Density-matrix bounds for CSS as C–S1–S2 bends, (6e, 5o)

The model geometry is linear, with these bond lengths in Å: C–S1 1.55; S1–S2 1.93. From there the angle C–S1–S2 is set to θ = 90°, 105°, 120°, 135°, 150°, 165° and 180°. At each point H is the Coulomb Hamiltonian of 6 electrons in the 5 natural orbitals of a ¹A′ CASSCF/cc-pVDZ solution, with 16 inner orbitals (13 a′, 3 a″) kept full. This finite model is defined by its integrals in double precision, and its lower bounds say nothing about the continuum.

Orbitals at 165° (Cs labels; main atomic weights):
1 (a′): on C; C 2s 67%, C 2p 24%
2 (a″): mixed π; S1 3p 50%, C 2p 36%
3 (a′): mixed; S1 3p 45%, C 2p 31%
4 (a′): in-plane π*(C–S1); C 2p 65%, S1 3p 24%
5 (a″): π*(C–S1); C 2p 63%, S1 3p 29%

E(θ) is H's lowest singlet eigenvalue, in millihartree (mEh) from −832.737 hartree. The correlation energy will mean its depth below the restricted Hartree–Fock solution of H that is reached from Φ, the closed-shell determinant of these orbitals with most weight in that state. How do the lower bounds hold up along this path, and do MP2 or coupled cluster fall below them?

Energy bounds are rounded outwards (lower ones down, upper ones up), and MP2, CCSD and CCSD(T) energies towards E. The bounds' gaps, and the percentages that follow, come from the printed numbers.

⟨H⟩ is linear in the one- and two-electron density matrices (the moments), so its minimum under conditions that every state obeys is a lower bound, here certified in interval arithmetic. The minimizing moments are called the optimum. With annihilators a, occupations n = a†a and their total N, ⟨B†B⟩ ≥ 0 for any linear combination B of monomials aa (D), a†a† (Q) or a†a (G). For aaa (T1) or a†aa (T2), the three-electron terms cancel in ⟨B†B + BB†⟩ ≥ 0. The moments are spin-invariant, and obey the sum rules ⟨X(N − 6)⟩ = ⟨XS_z⟩ = 0 for X = 1 or a†a.

Full CI gives the trial state Ψ (¹A′), which is numerically exact, so the gaps below are the lower bounds' own slack.
θ | natural occupations | weight of Φ | correlation energy | E ≤
90° | 1.97 1.93 1.91 0.10 0.08 | 0.91 | 66.7 | −80.849
105° | 1.98 1.94 1.91 0.10 0.07 | 0.92 | 58.7 | −68.941
120° | 1.97 1.95 1.92 0.09 0.07 | 0.92 | 61.7 | −70.184
135° | 1.97 1.94 1.92 0.09 0.08 | 0.92 | 68.3 | −74.733
150° | 1.97 1.93 1.92 0.09 0.08 | 0.92 | 72.5 | −76.122
165° | 1.97 1.93 1.93 0.09 0.08 | 0.92 | 73.8 | −74.361
180° | 1.97 1.93 1.93 0.08 0.08 | 0.92 | 73.2 | −72.657

Lower bounds, with each gap as a share of the correlation energy:
θ | DQ | DQG | DQG+T1 | DQG+T1+T2
90° | −199.6 (178%) | −85.72 (7.3%) | −83.53 (4.0%) | −81.059 (0.31%)
105° | −146.6 (132%) | −71.46 (4.3%) | −69.981 (1.8%) | −69.031 (0.15%)
120° | −175.8 (171%) | −73.51 (5.4%) | −71.858 (2.7%) | −70.332 (0.24%)
135° | −215.6 (206%) | −79.12 (6.4%) | −77.18 (3.6%) | −75.164 (0.63%)
150° | −230.2 (213%) | −80.76 (6.4%) | −78.75 (3.6%) | −76.764 (0.89%)
165° | −232.7 (215%) | −78.75 (5.9%) | −76.95 (3.5%) | −75.071 (0.96%)
180° | −229.6 (214%) | −76.61 (5.4%) | −75.12 (3.4%) | −73.387 (1.0%)
mean seconds | 0.01 | 0.03 | 0.04 | 0.1

Next is the DQG optimum, uncertified. An eigenvalue is the least value of a condition's mean square over B with coefficients of norm 1 (– if above −10⁻⁵).
θ | DQG gap | largest difference from Ψ's occupations | T1 eigenvalue | T2 eigenvalue | gap closed by T1
90° | 4.871 | 0.018 | −0.013 | −0.019 | 45%
105° | 2.519 | 0.013 | −0.0084 | −0.014 | 59%
120° | 3.326 | 0.012 | −0.0080 | −0.014 | 50%
135° | 4.387 | 0.017 | −0.010 | −0.018 | 44%
150° | 4.638 | 0.019 | −0.010 | −0.018 | 43%
165° | 4.389 | 0.017 | −0.0090 | −0.016 | 41%
180° | 3.953 | 0.013 | −0.0064 | −0.011 | 38%

At 90°, where the DQG gap is largest in mEh, Ψ has the leading weights |22200⟩ 0.910, |22020⟩ 0.031, |20202⟩ 0.020 (digits are occupations of that point's natural orbitals, in order). The DQG optimum violates T1, for example on orbitals 1 [on C], 2 [mixed π] and 5 [π*(C–S1)]. Take B₁ = a₂↑a₁↓a₁↑ and B₂ = a₅↓a₅↑a₂↑ (braces are anticommutators).
rounded mean of | Ψ | DQG
{B₁†, B₁} = n₁↑n₁↓n₂↑ + (1−n₁↑)(1−n₁↓)(1−n₂↑) = 1 − n₁↑ − n₁↓ − n₂↑ + n₁↑n₁↓ + n₁↑n₂↑ + n₁↓n₂↑ | 0.952 | 0.957
{B₂†, B₂} = n₂↑n₅↑n₅↓ + (1−n₂↑)(1−n₅↑)(1−n₅↓) | 0.008 | 0.005
{B₁†, B₂} = [n₂↑ + (1−n₂↑)]a†₁↑a†₁↓a₅↓a₅↑ = a†₁↑a†₁↓a₅↓a₅↑ | −0.075 | −0.088
In the last column the cross term's size exceeds the Cauchy–Schwarz limit √(0.957×0.005) = 0.069. For B = B₁ + 8B₂, ⟨B†B + BB†⟩ = 0.957 + 64×0.005 − 16×0.088 = −0.131, against 0.264 in Ψ. Alone, this 2×2 block gives E ≥ −85.65, closing 1.4% of the gap.

That optimum also violates T2, for example on orbitals 2 [mixed π], 3, 4 [nonbonding] and 5 [π*(C–S1)]. Take B₁ = a†₂↓a₃↓a₃↑ and B₂ = a†₅↓a₄↑a₃↓.
rounded mean of | Ψ | DQG
{B₁†, B₁} = (1−n₂↓)n₃↑n₃↓ + n₂↓(1−n₃↑)(1−n₃↓) = n₂↓ − n₂↓n₃↑ − n₂↓n₃↓ + n₃↑n₃↓ | 0.054 | 0.066
{B₂†, B₂} = n₃↓n₄↑(1−n₅↓) + (1−n₃↓)(1−n₄↑)n₅↓ | 0.015 | 0.001
{B₁†, B₂} = −[n₃↓ + (1−n₃↓)]a†₃↑a†₅↓a₄↑a₂↓ = −a†₃↑a†₅↓a₄↑a₂↓ | −0.019 | −0.019
In the last column the cross term's size exceeds the Cauchy–Schwarz limit √(0.066×0.001) = 0.008. For B = B₁ + 3B₂, ⟨B†B + BB†⟩ = 0.066 + 9×0.001 − 6×0.019 = −0.039, against 0.075 in Ψ. Alone, this 2×2 block gives E ≥ −85.66, closing 1.2% of the gap.

At 105°, Ψ has the leading weights |22200⟩ 0.919, |22020⟩ 0.032, |20202⟩ 0.023. The DQG optimum violates T2, for example on orbitals 2 [on C], 3 [mixed π] and 4 [π*(C–S1)]. Take B₁ = a†₄↓a₃↑a₂↑ and B₂ = a†₂↓a₄↑a₃↑.
rounded mean of | Ψ | DQG
{B₁†, B₁} = n₂↑n₃↑(1−n₄↓) + (1−n₂↑)(1−n₃↑)n₄↓ = n₄↓ + n₂↑n₃↑ − n₂↑n₄↓ − n₃↑n₄↓ | 0.922 | 0.929
{B₂†, B₂} = (1−n₂↓)n₃↑n₄↑ + n₂↓(1−n₃↑)(1−n₄↑) | 0.005 | 0.003
{B₁†, B₂} = [n₃↑ + (1−n₃↑)]a†₂↑a†₂↓a₄↓a₄↑ = a†₂↑a†₂↓a₄↓a₄↑ | −0.064 | −0.085
In the last column the cross term's size exceeds the Cauchy–Schwarz limit √(0.929×0.003) = 0.053. For B = B₁ + 8B₂, ⟨B†B + BB†⟩ = 0.929 + 64×0.003 − 16×0.085 = −0.239, against 0.218 in Ψ. Alone, this 2×2 block, the better of two tried, gives E ≥ −71.12, closing 13% of the gap.

At 165°, Ψ has the leading weights |22200⟩ 0.918, |21111⟩ 0.026, |22020⟩ 0.020. The DQG optimum violates T2, for example on orbitals 2 [mixed π], 3 [mixed], 4 [in-plane π*(C–S1)] and 5 [π*(C–S1)]. Take B₁ = a†₂↓a₅↑a₃↑ and B₂ = a†₅↓a₅↑a₄↑.
rounded mean of | Ψ | DQG
{B₁†, B₁} = (1−n₂↓)n₃↑n₅↑ + n₂↓(1−n₃↑)(1−n₅↑) = n₂↓ − n₂↓n₃↑ − n₂↓n₅↑ + n₃↑n₅↑ | 0.0384 | 0.0483
{B₂†, B₂} = n₄↑n₅↑(1−n₅↓) + (1−n₄↑)(1−n₅↑)n₅↓ | 0.0095 | 0.0032
{B₁†, B₂} = [n₅↑ + (1−n₅↑)]a†₃↑a†₅↓a₄↑a₂↓ = a†₃↑a†₅↓a₄↑a₂↓ | 0.0179 | 0.0197
In the last column the cross term's size exceeds the Cauchy–Schwarz limit √(0.0483×0.0032) = 0.0124. For B = B₁ − 2B₂, ⟨B†B + BB†⟩ = 0.0483 + 4×0.0032 − 4×0.0197 = −0.0177, against 0.0048 in Ψ. Alone, this 2×2 block gives E ≥ −78.53, closing 5.0% of the gap.

That optimum also violates T1, for example on orbitals 1 [on C], 3 [mixed] and 4 [in-plane π*(C–S1)]. Take B₁ = a₃↑a₁↓a₁↑, B₂ = a₄↓a₄↑a₃↑ and B₃ = a₄↑a₃↑a₁↓.
rounded mean of | Ψ | DQG
{B₁†, B₁} = n₁↑n₁↓n₃↑ + (1−n₁↑)(1−n₁↓)(1−n₃↑) = 1 − n₁↑ − n₁↓ − n₃↑ + n₁↑n₁↓ + n₁↑n₃↑ + n₁↓n₃↑ | 0.9496 | 0.9506
{B₂†, B₂} = n₃↑n₄↑n₄↓ + (1−n₃↑)(1−n₄↑)(1−n₄↓) | 0.0081 | 0.0069
{B₃†, B₃} = n₁↓n₃↑n₄↑ + (1−n₁↓)(1−n₃↑)(1−n₄↑) | 0.0025 | 0.0011
{B₁†, B₂} = [n₃↑ + (1−n₃↑)]a†₁↑a†₁↓a₄↓a₄↑ = a†₁↑a†₁↓a₄↓a₄↑ | −0.0766 | −0.0842
{B₁†, B₃} = [n₁↓n₃↑ − (1−n₁↓)(1−n₃↑)]a†₁↑a₄↑ = −(1 − n₁↓ − n₃↑)a†₁↑a₄↑ | −0.0010 | −0.0012
{B₂†, B₃} = [n₃↑n₄↑ − (1−n₃↑)(1−n₄↑)]a†₄↓a₁↓ = −(1 − n₃↑ − n₄↑)a†₄↓a₁↓ | 0.0003 | 0.0034
For B = B₁ + 8B₂ − 6B₃, the last column gives ⟨B†B + BB†⟩ = 0.9506 + 64×0.0069 + 36×0.0011 − 16×0.0842 + 12×0.0012 − 96×0.0034 = −0.2274, against 0.3156 in Ψ. Alone, this 3×3 block gains next to nothing.

MP2, CCSD (iterated from the CISD amplitudes) and CCSD(T) are floating-point values for the same H, on the restricted Hartree–Fock solution that Φ relaxes to.
θ | HOMO–LUMO gap (hartree) | MP2 | CCSD | CCSD(T)
90° | 0.46 | −61.8 | −75.9 | −79.86
105° | 0.50 | −46.9 | −66.3 | −68.04
120° | 0.51 | −48.5 | −67.1 | −69.16
135° | 0.50 | −55.7 | −70.6 | −73.71
150° | 0.51 | −58.9 | −72.0 | −75.18
165° | 0.53 | −58.5 | −70.5 | −73.43
180° | 0.54 | −57.3 | −68.8 | −71.70
All the values shown lie above the upper bounds, and so above E.

One point's lower bound and another's upper bound enclose E(180°) − E(90°), which the trial energies put at 8.192.
conditions | at least | at most | width over that
DQG | −76.61 − (−80.849) = 4.239 | −72.657 − (−85.72) = 13.063 | 108%
DQG+T1 | −75.12 − (−80.849) = 5.729 | −72.657 − (−83.53) = 10.873 | 63%
DQG+T1+T2 | −73.387 − (−80.849) = 7.462 | −72.657 − (−81.059) = 8.402 | 11%
DQG proves that 90° is the lowest of these points in this orbital space, whereas DQ cannot rule out 105°, 120°, 135°, 150°, 165° or 180°. That order need not hold for the real molecule.